The hyperfine ground state of a metal ion with 6 nuclei

A spin 1, S₁, has H = Σ A S₁·I (model values, MHz) with 1 × ⁵⁹Co (I = 7/2, A = 50), 2 × ¹⁹F (I = 1/2, A = 20), 2 × ¹⁴N (I = 1, A = −4) and 1 × ¹⁹F (I = 1/2, A = −40). Bound the lowest energy E₀.

Bounds are rounded outwards (lower ones down, upper ones up), term by term in the sums for δ. Errors come from the printed bounds.

E₀ is at least the sum of the minima of H's parts, and for spins a ≤ b a dot product lies between −a(b+1) and ab. Nucleus by nucleus, E₀ ≥ −50×1×(7/2 + 1) − 2×20×(1/2)×(1 + 1) − 2×4×1×1 − 40×1×(1/2) = −293.

Call the groups' total spins S₂ to S₅. A star of bonds has no sign problem, so by Perron–Frobenius the ground state has each at its largest size, K = 7/2 for S₂, 2×1/2 = 1 for S₃, 2×1 = 2 for S₄ and 1/2 for S₅. Lieb–Mattis gives its total spin, S = |7/2 + 1 − 2 − 1/2 − 1| = 1. The collinear state gives E₀ ≤ −1×(50×7/2 + 20×1 + 4×2 + 40×1/2) = −223, and group by group E₀ ≥ −50×1×(7/2 + 1) − 20×1×(1 + 1) − 4×1×2 − 40×1×(1/2) = −293.

Slice the couplings into nested layers, each with one coupling to a sum of spins S(…):
  30 S₁·S₂ ≥ −30×1×(7/2 + 1) = −135
  20 S₁·S(2,3) ≥ −20×1×(9/2 + 1) = −110
  −4 S₁·S₄ ≥ −4×1×2 = −8
  −40 S₁·S₅ ≥ −40×1×(1/2) = −20
So E₀ ≥ −273.

The negative couplings give at least −28, and the positive ones can be treated better. Split S₁ into 2 spins 1/2, and minimize each alone. For spin 1/2 and A > 0 the ground state has every group up and the central spin down, mixed with single flip-flops. Its energy is −ΣAK/2 − δ, where the secular equation reads δ = Σ A²K/(2ΣAK + 2δ − A). Here 2ΣAK = 390 and A²K = 50²×7/2 = 8750, 20²×1 = 400. The right side falls with δ, so upper and lower bounds alternate, starting from half the largest A:
  δ ≤ 25 gives δ ≥ 8750/390 + 400/420 ≥ 22.43 + 0.95 = 23.38
  δ ≥ 23.38 gives δ ≤ 8750/386.76 + 400/416.76 ≤ 22.63 + 0.96 = 23.59
So E₀ ≥ −28 − 2×(390/4 + 23.59) = −270.18.

From above, couple spins of sizes a and b to c (a ⊗ b → c), step by step. In a coupled state Sᵢ acts as gᵢS(X) (projection theorem), with g = 1 at first. Joining X to Y adds the energy G times the product S(X)·S(Y), where G = Σ A gᵢgⱼ over the bonds between them:
  Align S(1,4,5) to 7/2: g = 1/7 for spin 1/2, 2/7 for spin 1 and 4/7 for spin 2, inner bonds −4×2 − 40×0.5 = −28.
  Align S(2,3) to 9/2: g = 2/9 for spin 1 and 7/9 for spin 7/2.
  S(1,4,5) with S(2,3), 7/2 ⊗ 9/2 → 1: product (2 − 15.75 − 24.75)/2 = −19.25, G = 50×(2/7)×(7/9) + 20×(2/9)×(2/7) = 260/21, energy −715/3.
So E₀ ≤ −28 − 715/3 = −799/3, with S = 1.

Diagonalizing 85 states certifies −269.55 ≤ E₀ ≤ −269.54 MHz. Measured from the upper end, and relative to the 46.54 that it gains below the collinear state, the errors are 50% for nuclei, 50% for groups, 7.4% for layers, 1.4% for δ and 6.9% for the coupled state. At total Sᶻ = 1, ⟨Sᶻ⟩ ≈ −0.485 for S₁, 2.068 for S₂, 0.663 for S₃, −0.999 for S₄ and −0.247 for S₅.